Moment hierarchy for a Kitaev–Γ-type model on the hyperoctagon lattice, K = (−1, −1, −1, −1), Γ = 0.2

Spins 1/2 with Pauli matrices σ = (X, Y, Z) sit on the infinite hyperoctagon lattice (the cubic three-coordinated net (10,3)-a). Its 3D cell has twelve sites (A1 to A8, B1 to B4), and B3(−1,1,0) is B3 shifted by (−1,1,0) cells. Each cell's 18 bonds form four symmetry classes:
class 1, K₁ = −1: x-bonds A1–B1, A2–B2, A4–B4, A8–B3(−1,1,0); z-bonds A3–B1, A5–B3, A6–B2, A7–B4 (making three-site paths)
class 2, K₂ = −1: y-bonds A1–A2, A3–A7(0,−1,1), A4–A8, A5–A6(0,−1,1) (making dimers)
class 3, K₃ = −1: x-bonds A3–A5(0,1,0), A6–A7(1,−1,0); z-bonds A1–A8(0,−1,0), A2–A4 (making dimers)
class 4, K₄ = −1: y-bonds B1–B3, B2–B4(1,0,0) (making dimers)
H = Σ K σᵞᵢσᵞⱼ + Γ Σ (σᵅᵢσᵝⱼ + σᵝᵢσᵅⱼ) counts each bond once, with Γ = 0.2. Here γ is the bond's own axis, and α and β are the other two. Bound the ground-state energy per site, e.

Bounds and proved ranges are rounded outwards (lower ends down, upper ends up), and a tiny safety margin can shift even round values. Gaps and percentages come from the printed numbers.

Let k₁, k₂, k₃, k₄ be the means of ⟨σᵞσᵞ⟩ over each class and g₁, g₂, g₃, g₄ those of ⟨σᵅσᵝ + σᵝσᵅ⟩ over each class. Then e = −(2/3)k₁ − (1/3)k₂ − (1/3)k₃ − (1/6)k₄ + (2/15)g₁ + (1/15)g₂ + (1/15)g₃ + (1/30)g₄. A symmetry that permutes the bonds' axes permutes X, Y and Z with them, by a rotation that includes time reversal if the permutation is odd. One bond is diagonal in Bell states, with levels 1, 1, −1.4, −0.6. Term by term, e ≥ −(3/2) × 1.4 = −2.1000.

Any state bounds e from above. These repeat a unit along the given cell vectors, perhaps with commuting or disjoint gates on top, so that interval arithmetic can evaluate them on the infinite lattice.
optimized unit | repeated by | e ≤
24 unentangled spins | (1,1,0) (1,0,−1) (1,−1,0) | −0.6794
twelve spins with 18 commuting gates exp(−iθSᶻSᶻ), one a bond, in local axes | (1,0,0) (0,1,0) (0,0,1) | −0.9346
one 14-site and one 10-site cluster | (1,1,−2) (1,0,0) (0,1,0) | −0.9060
one 14-site and one 10-site cluster joined by six 4-site gates | (1,1,−2) (1,0,0) (0,1,0) | −0.9762

The matrix ⟨P†Q⟩ over any list of operators is positive semidefinite in every state. A ground state averaged over symmetries keeps its energy, so entries can be equated under translations and 8 point operations, and many vanish or coincide by spin symmetries and time reversal. Optimizing over the remaining entries, or moments, is a semidefinite program, whose dual certificate is verified in interval arithmetic. Lists are centred on A1 and B1, with 1 included, and reach is the sum of an operator's sites' distances from the centre, in bonds. For example, with A1, B1, A2, A8(0,−1,0) as sites 0 to 3, the matrix's real part includes
P \ Q | X₀ | X₁ | Y₃ | iZ₀Y₂ | iZ₀Z₁
X₀ | 1 | k₁ | (1/2)g₃ | k₂ | ⟨Y₀Z₁⟩
X₁ | k₁ | 1 | ⟨X₁Y₃⟩ | 0 | ⟨Z₀Y₁⟩
Y₃ | (1/2)g₃ | ⟨X₁Y₃⟩ | 1 | 0 | 0
iZ₀Y₂ | k₂ | 0 | 0 | 1 | ⟨Z₁Y₂⟩
iZ₀Z₁ | ⟨Y₀Z₁⟩ | ⟨Z₀Y₁⟩ | 0 | ⟨Z₁Y₂⟩ | 1

rung | operators added (how many at each centre) | moments | e ≥ | relative gap to −0.9762 | seconds
1 | X, Y, Z to reach 1 (12+12); H's own bond strings to reach 1 (9+9) | 67 | −1.2125 | 24% | <0.1
2 | X, Y, Z to reach 2 (30+30); H's own bond strings to reach 3 (27+27) | 577 | −1.2125 | 24% | 0.2
3 | other Pauli strings on bonds to reach 1 (18+18) | 901 | −1.1763 | 20% | 0.5
4 | X, Y, Z to reach 5 (243+243); other Pauli strings on bonds to reach 3 (54+54) | 5903 | −1.1032 | 13% | 55
Three-spin products live on connected triples.

Starting from rung 3's −1.1763, each group of operators is either dropped or extended by one shell, and the extensions' gains were used to choose rung 4:
operators | e ≥ if dropped | next reach (how many) | moments | e ≥ if extended
X, Y, Z | −1.2125 | 3 (66+66) | 1483 | −1.1303
H's own bond strings | −1.1763 | 5 (63+63) | 2448 | −1.1763
other Pauli strings on bonds | −1.2125 | 3 (54+54) | 2545 | −1.1395
three-spin products | absent | 2 (81+81) | 2095 | −1.1685
Of the extensions that were run, that of X, Y, Z gains most, 0.046 or 23% of that rung's gap.

Rung 4 raises the −2.1000 found by hand to −1.1032, with a separate certificate that isn't printed. So −1.1032 ≤ e ≤ −0.9762, which is 0.2968 to 0.4238 below the unentangled state's −0.6794. Diagonalizing 12 sites with periods (1,0,0) (0,1,0) (0,0,1) gives an uncertified −1.0175. Minimizing and maximizing a mean under rung 3 and e ≤ −0.9762 bounds it too.
symmetry-averaged mean | rung 4, uncertified | best trial state | proved range
k₁ | 0.545 | 0.470 | 0.120 to 0.708
k₂ | 0.545 | 0.446 | −0.150 to 0.933
k₃ | 0.541 | 0.530 | not run
k₄ | 0.540 | 0.512 | not run
g₁ | −0.960 | −1.063 | not run
g₂ | −0.947 | −0.855 | not run
g₃ | −0.962 | −0.755 | not run
g₄ | −0.970 | −0.091 | −1.967 to 1.809

At other values of Γ, rung 3 and a state with commuting gates, its repeating unit and angles chosen afresh for each row, give these bounds, beside some of the rung's uncertified means:
Γ | e ≥ | e ≤ | relative gap | g₁ | g₂ | g₃ | g₄
−0.4 | −1.5042 | −1.2362 | 22% | 1.10 | 1.10 | 1.10 | 1.10
−0.2 | −1.1763 | −0.9621 | 22% | 1.08 | 1.08 | 1.08 | 1.08
0 | −0.8661 | −0.7204 | 20% | 0.00 | 0.00 | 0.00 | 0.00
0.4 | −1.5042 | −1.2008 | 25% | −1.10 | −1.10 | −1.10 | −1.10
0.6 | −1.8349 | −1.4645 | 25% | −1.11 | −1.11 | −1.11 | −1.11
1 | −2.5001 | −1.9953 | 25% | −1.11 | −1.11 | −1.11 | −1.11